Anisotropic two-mode Rabi model: bounds on ⟨a†a⟩

A doublet (σz = ±1, σ₊ = σ₋† = |↑⟩⟨↓|) couples to untruncated oscillators a and b. In units of a's quantum,
H = a†a + b†b + 1.5σz + 0.3(abσ₊ + a†b†σ₋) + 0.25(a†b†σ₊ + abσ₋).
Enclose ⟨a†a⟩ in the lowest of the states that H connects to |0,0,↓⟩ (no quanta in a, none in b).

Bounds are rounded outwards (lower ones down, upper ones up), and pivots are rounded down. Widths come from the printed numbers.

abσ₊ annihilates |0,0,↓⟩, and a†b†σ₊ and a†b†σ₋ alternately generate |0,0,↓⟩, |1,1,↑⟩, |2,2,↓⟩, |3,3,↑⟩, |4,4,↓⟩, …. In this chain d(n) = ⟨n|H|n⟩ and β(n) = ⟨n−1|H|n⟩², counting sites from 0.
|2j,2j,↓⟩: d(2j) = 2j + 2j − 1.5 = 4j − 1.5, β(2j) = 0.09(2j)².
|2j+1,2j+1,↑⟩: d(2j+1) = (2j+1) + (2j+1) + 1.5 = 4j + 3.5, β(2j+1) = 0.0625(2j+1)².
Thus d = −1.5, 3.5, 2.5, 7.5, 6.5, 11.5, 10.5, 15.5, … and β = 0, 0.0625, 0.36, 0.5625, 1.44, 1.5625, 3.24, 3.0625, ….

The lowest state is a trial state for H + εa†a, whose lowest level therefore obeys E(ε) ≤ E(0) + ε⟨a†a⟩. So E(0) is needed from above, and E(±ε) from below. The state ψ = (100, −5, 1) has Σψ² = 10026 and Σdψ² = −15000 + 87.5 + 2.5 = −14910, and the links subtract 2(500√0.0625 + 5√0.36) ≥ 256, so ⟨H⟩ ≤ (−14910 − 256)/10026 ≤ −1.5126. Its own value of a†a, (25 + 2)/10026 ≈ 0.00269, is no bound.

For ε = 0.05, d(2j) = 4.1j − 1.5 and d(2j+1) = 4.1j + 3.55. For any weight q > 0, a link can lower the energy by at most qψ(n)² + (β/q)ψ(n−1)², by a completed square. So H ≥ diag R, with R(n) = d(n) − q(n) − β(n+1)/q(n+1) and q(0) = 0. The weights q(2j) = 1.25(2j) and q(2j+1) = 1.25(2j+1) give
R(2j) = 4.1j − 1.5 − 1.25(2j) − 0.05(2j+1) = 1.5j − 1.55,
R(2j+1) = 4.1j + 3.55 − 1.25(2j+1) − 0.072(2j+2) = 1.456j + 2.156.
Beyond site 3, R(n) ≥ R(4) = 1.45 ≥ x = −1.5127, so there the pivots of H − x, eliminated inwards by p(n) = d(n) − x − β(n+1)/p(n+1), are at least q(n). From q(4) = 5, rounding down:
p(3): 9.1627 − 1.44/5 → 8.8747
p(2): 4.1127 − 0.5625/8.8747 → 4.0493
p(1): 5.0627 − 0.36/4.0493 → 4.9737
p(0): 0.0127 − 0.0625/4.9737 → 0.0001
All are positive, so E(0.05) ≥ −1.5127.

For ε = −0.05, d(2j) = 3.9j − 1.5 and d(2j+1) = 3.9j + 3.45. The same q gives R(2j) = 1.3j − 1.55 and R(2j+1) = 1.256j + 2.056. Beyond site 3, R(n) ≥ R(4) = 1.05 ≥ x = −1.513, and from q(4) = 5:
p(3): 8.863 − 1.44/5 → 8.575
p(2): 3.913 − 0.5625/8.575 → 3.8474
p(1): 4.963 − 0.36/3.8474 → 4.8694
p(0): 0.013 − 0.0625/4.8694 → 0.0001
So E(−0.05) ≥ −1.513.

Hence ⟨a†a⟩ ≥ (−1.5127 + 1.5126)/0.05 = −0.002 (which is trivial) and ⟨a†a⟩ ≤ (−1.5126 + 1.513)/0.05 = 0.008. With more digits in the energies, and ⟨a†a⟩ ≈ 0.00269 as the scale:
last site kept | ε | lower | upper | width/⟨a†a⟩
1 | ±0.1 | −0.0012 | 0.0064 | 2.8
1 | ±0.01 | −0.035 | 0.040 | 28
1 | ±0.001 | −0.37 | 0.38 | 279
3 | ±0.1 | 0.00263 | 0.00277 | 0.052
3 | ±0.01 | 0.002675 | 0.002713 | 0.014
3 | ±0.001 | 0.00257 | 0.00282 | 0.093
5 | ±0.1 | 0.00263 | 0.00276 | 0.048
5 | ±0.01 | 0.002687 | 0.002701 | 0.0052
5 | ±0.001 | 0.0026930 | 0.0026944 | 5.2e-4

The curvature −E″(0) ≈ 0.0013 adds about 0.0013|ε| to the width at small ε, while errors in the energies are divided by |ε|. From the row with last site 5 and ε = ±0.001, 0.0026930 ≤ ⟨a†a⟩ ≤ 0.0026944.